An electron in a layer with image forces and an electric field: hypervirial bounds

In effective atomic units, H = −½ d²/dz² − 0.25/z − 0.01z acts in the 1D continuum region 0 < z < 10, with ψ = 0 on both walls. The 1/z term is the attraction to an image charge. The electric force is 0.01, towards the right wall. Use moments of the density to locate E, the lowest level, and its force on the wall at z = R = 10, meaning −∂E/∂R at fixed potential.

Bounds, including intermediate ones, are rounded outwards (lower ones down, upper ones up), and the e at which the search starts is rounded down. Gaps come from the printed numbers.

With z = 10x and e = 200E, u = ψ obeys −u″ + Qu = eu, where Q = −5/x − 20x. Let ∫u² dx = 1 and w = u′(1)². For g(0) = 0, the commutator with g∂ + ∂g gives ⟨Dg⟩ = g(1)w, where Dg = ½g‴ + 2(e − Q)g′ − Q′g. So
  g = x: w = 2e + 5⟨1/x⟩ + 60⟨x⟩
  g = x²: w = 4e⟨x⟩ + 15 + 100⟨x²⟩
  g = x³: w = 6e⟨x²⟩ + 3 + 25⟨x⟩ + 140⟨x³⟩
  g = x⁴: w = 8e⟨x³⟩ + 12⟨x⟩ + 35⟨x²⟩ + 180⟨x⁴⟩
  g = x⁵: w = 10e⟨x⁴⟩ + 30⟨x²⟩ + 45⟨x³⟩ + 220⟨x⁵⟩
  g = x⁶: w = 12e⟨x⁵⟩ + 60⟨x³⟩ + 55⟨x⁴⟩ + 260⟨x⁶⟩
  g = x⁷: w = 14e⟨x⁶⟩ + 105⟨x⁴⟩ + 65⟨x⁵⟩ + 300⟨x⁷⟩
If Dg > 0 inside and g(1) ≤ 0, the two sides have opposite signs, so no level has that e. Dg is linear in e, so checking two energies excludes all between. The windows below are placed knowing the levels, from local-energy bounds.

The term −0.01z is at least −0.1. Removing the wall at z = 10 lowers every level, to the Coulomb level n = 1, so E ≥ −0.25²/(2·1²) − 0.1 ≥ −0.1313. The search therefore starts at e = −27.

g = 4x − 22x² + 41x³ − 43x⁴ + 26x⁵ − 6x⁶ has g(1) = 0 and
  x·Dg = e(8x − 88x² + 246x³ − 344x⁴ + 260x⁵ − 72x⁶) + 20 − 207x + 749x² − 2925x³ + 6550x⁴ − 8070x⁵ + 5720x⁶ − 1560x⁷.
At e = −27 that is 20 − 423x + 3125x² − 9567x³ + 15838x⁴ − 15090x⁵ + 7664x⁶ − 1560x⁷, which stays above 0.61 on 0 < x < 1, coming closest near x = 0.12.
At e = −16 that is 20 − 335x + 2157x² − 6861x³ + 12054x⁴ − 12230x⁵ + 6872x⁶ − 1560x⁷, which stays above 0.13 on 0 < x < 1, coming closest near x = 0.18.
This excludes −27 ≤ e ≤ −16.

g = x − 9x² + 24x³ − 38x⁴ + 39x⁵ − 22x⁶ + 5x⁷ has g(1) = 0 and
  x·Dg = e(2x − 36x² + 144x³ − 304x⁴ + 390x⁵ − 264x⁶ + 70x⁷) + 5 − 63x + 204x² − 1060x³ + 3795x⁴ − 7525x⁵ + 8905x⁶ − 5720x⁷ + 1500x⁸.
At e = −16 that is 5 − 95x + 780x² − 3364x³ + 8659x⁴ − 13765x⁵ + 13129x⁶ − 6840x⁷ + 1500x⁸, which stays above 0.14 on 0 < x < 1, coming closest near x = 0.67.
At e = −14.5 that is 5 − 92x + 726x² − 3148x³ + 8203x⁴ − 13180x⁵ + 12733x⁶ − 6735x⁷ + 1500x⁸, which stays above 0.0043 on 0 < x < 1, coming closest near x = 0.47.
This excludes −16 ≤ e ≤ −14.5.

g = x − 23x² + 81x³ − 98x⁴ + 39x⁵ has g(1) = 0 and
  x·Dg = e(2x − 92x² + 486x³ − 784x⁴ + 390x⁵) + 5 − 102x + 909x² − 4560x³ + 13095x⁴ − 17640x⁵ + 8580x⁶.
At e = −6 that is 5 − 114x + 1461x² − 7476x³ + 17799x⁴ − 19980x⁵ + 8580x⁶, which stays above 0.72 on 0 < x < 1, coming closest near x = 0.45.
At e = −1 that is 5 − 104x + 1001x² − 5046x³ + 13879x⁴ − 18030x⁵ + 8580x⁶, which stays above 0.63 on 0 < x < 1, coming closest near x = 0.14.
This excludes −6 ≤ e ≤ −1.

Local-energy bounds show that the lowest level is the only one between e = −14.5 and −6, with the next Δ ≈ 26.0 higher. For each degree of g, linear programs extend chains of excluded windows inwards from those two values until the steps become small, each aimed part of the way to the known level and checked exactly. On what is left, any g with g(1) = 1 puts w between the extremes of Dg.
degree | new windows | e ≥ | e ≤ | gap/Δ | w ≥ | w ≤ | seconds
4 | 0 | −14.5 | −6.0 | 0.33 | 10 | 37 | 0.06
6 | 3 | −14.5 | −8.9 | 0.22 | 11 | 28 | 0.1
8 | 14 | −13.4 | −11.4 | 0.077 | 14.8 | 20.3 | 0.4
10 | 16 | −13.12 | −12.17 | 0.037 | 15.4 | 18.0 | 0.5
12 | 18 | −13.03 | −12.53 | 0.019 | 15.7 | 17.1 | 0.7
14 | 9 | −13.01 | −12.63 | 0.015 | 15.76 | 16.74 | 0.6
16 | 4 | −12.95 | −12.64 | 0.012 | 15.92 | 16.71 | 0.5
The best of these give −0.0648 ≤ E ≤ −0.0632, and the force w/(2R³) = w/2000 lies between 0.00796 and 0.00836.

The eigenfunction has e ≈ −12.85, ⟨1/x⟩ ≈ 2.852, ⟨x⟩ ≈ 0.4601 and ⟨x²⟩ ≈ 0.2482 (uncertified), so the first relation reads w ≈ −25.70 + 14.26 + 27.61 ≈ 16.2.